Moment hierarchy for the spin-1/2 XYZ model on a bond-depleted hyperkagome lattice, J = (0.5, −1, 1), η = 0.5, Δ = 0.4

Spins 1/2 with Pauli matrices X, Y, Z sit on an infinite hyperkagome lattice with 1/4 of its bonds removed. Its 3D cell has six sites (A1 to A3, B1 to B3), and B2(0,0,1) is B2 shifted by (0,0,1) cells. Each cell's nine bonds form three symmetry classes:
class 1, J₁ = 0.5: A1–B2, A2–B1, A3–B3 (making dimers)
class 2, J₂ = −1: B1–B2(0,0,1), B1–B3(−1,0,0), B2–B3(0,1,0) (making chains)
class 3, J₃ = 1: A1–A2, A1–A3, A2–A3 (making triangles)
H = Σ J (XᵢXⱼ + η YᵢYⱼ + Δ ZᵢZⱼ) counts each bond once, with η = 0.5 and Δ = 0.4. Bound the ground-state energy per site, e.

Bounds and proved ranges are rounded outwards (lower ends down, upper ends up). Gaps and percentages come from the printed numbers.

Let x₁, x₂, x₃ be the means of ⟨XX⟩ over each class, y₁, y₂, y₃ those of ⟨YY⟩ over each class and z₁, z₂, z₃ those of ⟨ZZ⟩ over each class. Then e = 0.25 x₁ − 0.5 x₂ + 0.5 x₃ + 0.125 y₁ − 0.25 y₂ + 0.25 y₃ + 0.1 z₁ − 0.2 z₂ + 0.2 z₃. One bond splits into blocks with ZZ = −1 and 1, with levels −0.95, 0.55, −0.05, 0.45 in class 1; −1.1, 1.9, −0.9, 0.1 in class 2; −1.9, 1.1, −0.1, 0.9 in class 3. Term by term, e ≥ −(1/2) × 0.95 − (1/2) × 1.1 − (1/2) × 1.9 = −1.9750.

Any state bounds e from above. These repeat a unit along the given cell vectors, perhaps with commuting or disjoint gates on top, so that interval arithmetic can evaluate them on the infinite lattice.
optimized unit | repeated by | e ≤
18 unentangled spins | (1,1,1) (1,0,−1) (0,1,−1) | −0.9168
twelve spins with 18 commuting gates exp(−iθSᶻSᶻ), one a bond, in local axes | (1,1,1) (1,0,0) (0,1,−1) | −1.0110
two 12-site clusters | (1,2,1) (1,1,−1) (1,0,1) | −1.0054
two 12-site clusters joined by six 4-site gates | (1,2,1) (1,1,−1) (1,0,1) | −1.0173

The matrix ⟨P†Q⟩ over any list of operators is positive semidefinite in every state. A ground state averaged over symmetries keeps its energy, so entries can be equated under translations and 3 point operations, and many vanish or coincide by spin symmetries and time reversal. Optimizing over the remaining entries, or moments, is a semidefinite program, whose dual certificate is verified in interval arithmetic. Lists are centred on A1 and B1, with 1 included, and reach is the sum of an operator's sites' distances from the centre, in bonds. For example, with A1, B2, A2, A3 as sites 0 to 3, the matrix's real part includes
P \ Q | X₀ | X₁ | X₂ | iZ₀Y₂ | iZ₀Y₃
X₀ | 1 | x₁ | x₃ | y₃ | y₃
X₁ | x₁ | 1 | ⟨X₁X₂⟩ | 0 | 0
X₂ | x₃ | ⟨X₁X₂⟩ | 1 | −z₃ | 0
iZ₀Y₂ | y₃ | 0 | −z₃ | 1 | y₃
iZ₀Y₃ | y₃ | 0 | 0 | y₃ | 1

rung | operators added (how many at each centre) | moments | e ≥ | relative gap to −1.0173 | seconds
1 | X, Y, Z to reach 1 (12+12); H's own bond strings to reach 1 (9+9) | 24 | −1.1440 | 12% | <0.1
2 | X, Y, Z to reach 2 (24+30); H's own bond strings to reach 4 (24+30) | 387 | −1.0723 | 5.4% | 0.1
3 | other Pauli strings on bonds to reach 2 (24+18) | 399 | −1.0489 | 3.1% | 0.1
4 | products of spins two steps apart to reach 3 (72+81) | 1245 | −1.0363 | 1.9% | 0.6
5 | three-spin products to reach 2 (81+81) | 1245 | −1.0303 | 1.3% | 0.7
6 | H's own bond strings to reach 5 (48+60); other Pauli strings on bonds to reach 4 (48+60); three-spin products to reach 4 (243+243) | 4311 | −1.0236 | 0.62% | 18
Three-spin products live on connected triples.

Starting from rung 5's −1.0303, each group of operators is either dropped or extended by one shell, and the extensions' gains were used to choose rung 6:
operators | e ≥ if dropped | next reach (how many) | moments | e ≥ if extended
X, Y, Z | −1.0304 | 3 (48+60) | 2217 | −1.0285
H's own bond strings | −1.0327 | 5 (48+60) | 2667 | −1.0272
other Pauli strings on bonds | −1.0304 | 3 (48+54) | 1965 | −1.0271
products of spins two steps apart | −1.0345 | not run | – | –
three-spin products | −1.0363 | 3 (189+243) | 1917 | −1.0251
Dropping three-spin products costs most, 0.006 or 46% of that rung's gap. Of the extensions that were run, that of three-spin products gains most, 0.0052 or 40% of that rung's gap. Adding other Pauli strings on bonds gained 0.0234 at first, but only 0.0001 of that is lost by dropping them now.

Rung 6 raises the −1.9750 found by hand to −1.0236, with a separate certificate that isn't printed. So −1.0236 ≤ e ≤ −1.0173, which is 0.1005 to 0.1068 below the unentangled state's −0.9168. Diagonalizing 12 sites with periods (1,1,1) (1,0,0) (0,1,−1) gives an uncertified −1.0181. Minimizing and maximizing a mean under rung 5 and e ≤ −1.0173 bounds it too.
symmetry-averaged mean | rung 6, uncertified | best trial state | proved range
x₁ | −0.832 | −0.839 | −0.936 to −0.691
x₂ | 0.928 | 0.961 | 0.771 to 0.987
x₃ | −0.330 | −0.330 | not run
y₁ | −0.249 | −0.177 | not run
y₂ | 0.084 | 0.042 | not run
y₃ | −0.269 | −0.267 | not run
z₁ | −0.234 | −0.173 | not run
z₂ | −0.045 | −0.033 | not run
z₃ | −0.264 | −0.262 | −0.321 to −0.164
XX on A1–B3(0,1,0) (2 steps) | −0.779 | not run | −0.894 to −0.595
XX on A1–B1 (2 steps) | 0.252 | not run | 0.095 to 0.351
XX on A1–B1(1,0,0) (3 steps) | 0.252 | not run | −0.093 to 0.584
XX on A1–B1(1,1,0) (3 steps) | −0.770 | not run | not run
XX on A1–A2(1,0,0) (4 steps) | −0.233 | not run | not run

At other values of Δ, rung 5 and a state with commuting gates, its repeating unit and angles chosen afresh for each row, give these bounds, beside some of the rung's uncertified means:
Δ | e ≥ | e ≤ | relative gap | z₁ | z₂ | z₃ | XX on A1–B3(0,1,0)
−0.2 | −0.9934 | −0.9777 | 1.6% | −0.09 | −0.27 | −0.16 | −0.86
0 | −0.9937 | −0.9763 | 1.8% | −0.15 | −0.24 | −0.22 | −0.83
0.2 | −1.0056 | −0.9881 | 1.8% | −0.21 | −0.18 | −0.25 | −0.80
0.6 | −1.0779 | −1.0444 | 3.2% | −0.39 | 0.15 | −0.28 | −0.69
0.8 | −1.1563 | −1.0871 | 6.4% | −0.52 | 0.37 | −0.31 | −0.58
1.2 | −1.3927 | −1.3027 | 6.9% | −0.71 | 0.70 | −0.32 | −0.31